Seven neutrons in the 0h11/2 shell with a Gaussian force: bounds on the lowest I = 5/2 level

Seven neutrons occupy one j = 11/2 orbit, a finite basis of 12 states, as in the simplest model of ¹²⁷Sn on a ¹²⁰Sn core. In MeV,
H = −2 n₀ − 1.66 n₂ − 1.21 n₄ − 0.92 n₆ − 0.82 n₈ − 0.98 n₁₀,
where n_J counts the pairs of angular momentum J = 0, 2, …, 10. The pair energies come, scaled and rounded, from an attraction ∝ exp(−r²/μ²) that is the same in all partial waves, with μ = 1.5 in units of the oscillator length. Bound E, the lowest of the three levels with total spin I = 5/2.

Bounds are rounded outwards (lower ones down, upper ones up), and the certificate's collected terms down. Gaps and percentages come from the printed numbers.

⟨H⟩ depends only on the mean n_J ≥ 0, so minimizing it under any conditions that every state obeys bounds E from below. There are 7·6/2 = 21 pairs, so E ≥ 21·(−2) = −42. Written as a sum over pairs, I² fixes X = 6 n₂ + 20 n₄ + 42 n₆ + 72 n₈ + 110 n₁₀ at I(I + 1) + 7·5·j(j + 1) = 35/4 + 5005/4 = 1260. These sum rules give −30.32, at n₀ = 105/11 and n₁₀ = 126/11.

The square of the rank-k multipole operator (k = 2, …, 11) can't be negative. Recoupled into pairs, it is G_k = 7 + 2 Σ R_k(J) n_J ≥ 0, with R_k(J) = −12{11/2 11/2 J; 11/2 11/2 k} (a 6j symbol). The five holes form pairs too. In a channel of w = 2J + 1 states, reordering the operators counts h_J = n_J + w(1 − 2·7/12) ≥ 0 of them, so n₀ ≥ 1/6, n₂ ≥ 5/6, n₄ ≥ 3/2, n₆ ≥ 13/6, n₈ ≥ 17/6 and n₁₀ ≥ 7/2. With v particles unpaired (the seniority), the quasi-spin Casimir gives n₀ = (7 − v)(7 − v)/24. The levels divide into 1 with v = 3 and 2 with v = 5, so n₀ ≤ 2/3.

Of these 17 inequalities the minimum violates ten. Each step imposes the violated one that raises the bound most. Only the closest runners-up are named, and bounds come from the unrounded minima.
1. G₃ = 7 − (6006 n₀ + 3198 n₂ − 1058 n₄ − 2730 n₆ + 294 n₈ + 2574 n₁₀)/3003 is −21.9 there. Imposing G₃ ≥ 0 gives E ≥ −24.20, at n₀ = 179/44, n₆ ≈ 8.86 and n₁₀ ≈ 8.07. In its place, G₁₁ (which was −12) would give −24.72, G₅ (which was −20) would give −27.40 and n₀ ≤ 2/3 would give −27.65.
2. Imposing n₈ ≥ 17/6 gives E ≥ −23.66, at n₀ ≈ 3.91, n₆ ≈ 7.54, n₈ = 17/6 and n₁₀ ≈ 6.72. In its place, n₀ ≤ 2/3 would give −24.11, G₉ (which was −8.1) would give −24.16 and G₅ (which was −13) would give −24.16.
3. Imposing n₀ ≤ 2/3 gives E ≥ −23.57, at n₀ = 2/3, n₂ ≈ 1.29, n₄ ≈ 8.17, n₈ = 17/6 and n₁₀ ≈ 8.04. In its place, G₉ (which was −7.2) would give −23.63.
4. G₄ = 7 + (6006 n₀ + 1614 n₂ − 2593 n₄ − 525 n₆ + 2373 n₈ − 2871 n₁₀)/3003 is −3.48 there. Imposing G₄ ≥ 0 gives E ≥ −23.53, at n₀ = 2/3, n₂ ≈ 2.564, n₄ ≈ 4.877, n₆ ≈ 2.404, n₈ = 17/6 and n₁₀ ≈ 7.656. In its place, n₆ ≥ 13/6 would give −23.54.
Now all 17 hold. For a certificate, subtract the conditions with rounded multipliers, collect terms, and give all 21 pairs the lowest coefficient:
H ≥ H − 0.2663 G₃ − 0.1746 h₈ − 0.06813 (2/3 − n₀) − 0.009559 G₄ − 0.006144 (X − 1260)
≥ 6.2597 − 1.4184 n₀ − 1.4185 n₂ − 1.4185 n₄ − 1.4185 n₆ − 1.4185 n₈ − 1.4185 n₁₀
≥ 6.2597 − 21·1.4185 ≥ −23.53.
Leaving out one group at a time, the linear program falls to −24.86 without the odd-rank G_k, to −23.80 without the hole pairs, to −23.60 without seniority and to −23.54 without the even-rank G_k.

Trial states in this sector bound E from above. The one of seniority 3, with n_J ≈ 0.67, 1.62, 3.19, 3.89, 6.75, 4.88, gives E ≤ −21.78. The best I = 5/2 vector in 46 determinants (20 ms), with n_J ≈ 0.20, 2.57, 3.75, 3.61, 4.70, 6.18, gives E ≤ −22.42. (A state of greatest G₂ does as well, to two decimals.) The best vector's excess of 1.11 MeV over −23.53 comes from the certificate's terms (multiplier times value in the unrounded state), led by 0.2663·2.70 for G₃ (65%), 0.1746·1.86 for h₈ (29%), 0.06813·0.464 for (2/3 − n₀) (3%) and 0.009559·2.72 for G₄ (2%). The other 1% is rounding.

For O of the form a†a†a† (T1) or a†a†a (T2), the three-body terms of O†O + OO† ≥ 0 cancel, which leaves 28 matrix conditions on the n_J, of size ≤ 6. Step 4 violates 15, above all T2 at rank 5/2. That one implies 57 n₀ + 14 n₂ − n₄ + 50 n₆ + 136 n₈ − 105 n₁₀ ≥ 0, where step 4 has −229, and this cut alone gives −23.45. With all 28, a minimum (uncertified) has n_J ≈ 0.67, 2.83, 3.13, 3.80, 3.73, 6.84.
conditions | E ≥ | gap | time
sum rules | −30.32 | 888% | <1 ms
linear program | −23.53 | 125% | 1 ms
+ T1 | −23.37 | 107% | 20 ms
+ T2 | −23.09 | 75% | 30 ms
Gaps to the upper bound are shares of the 0.89 MeV of binding below −21.53, the mean energy of all states. So −23.09 ≤ E ≤ −22.42 MeV, with the lower bound from the T2 row, whose own certificate isn't printed.

Nearby spins have these numbers of levels, two lower bounds and upper bound.
I | levels | linear program | + T1, T2 | E ≤
1/2 | 1 | −23.55 | −22.98 | −21.91
3/2 | 2 | −23.56 | −23.11 | −22.19
5/2 | 3 | −23.53 | −23.09 | −22.42
7/2 | 4 | −23.49 | −23.05 | −22.81
9/2 | 4 | −23.43 | −23.00 | −22.85
11/2 | 5 | −23.42 | −23.03 | −22.77
13/2 | 4 | −23.29 | −22.84 | −22.44
15/2 | 5 | −23.19 | −22.73 | −22.47
The ground state lies at or below −22.85. Run on all 17 possible spins, listed or not, the linear program leaves I ≤ 19/2 for it, the least bound among the rest being −22.84 at I = 21/2. Adding T1 and T2 leaves I ≤ 11/2, the least bound among the rest being −22.84 at I = 13/2.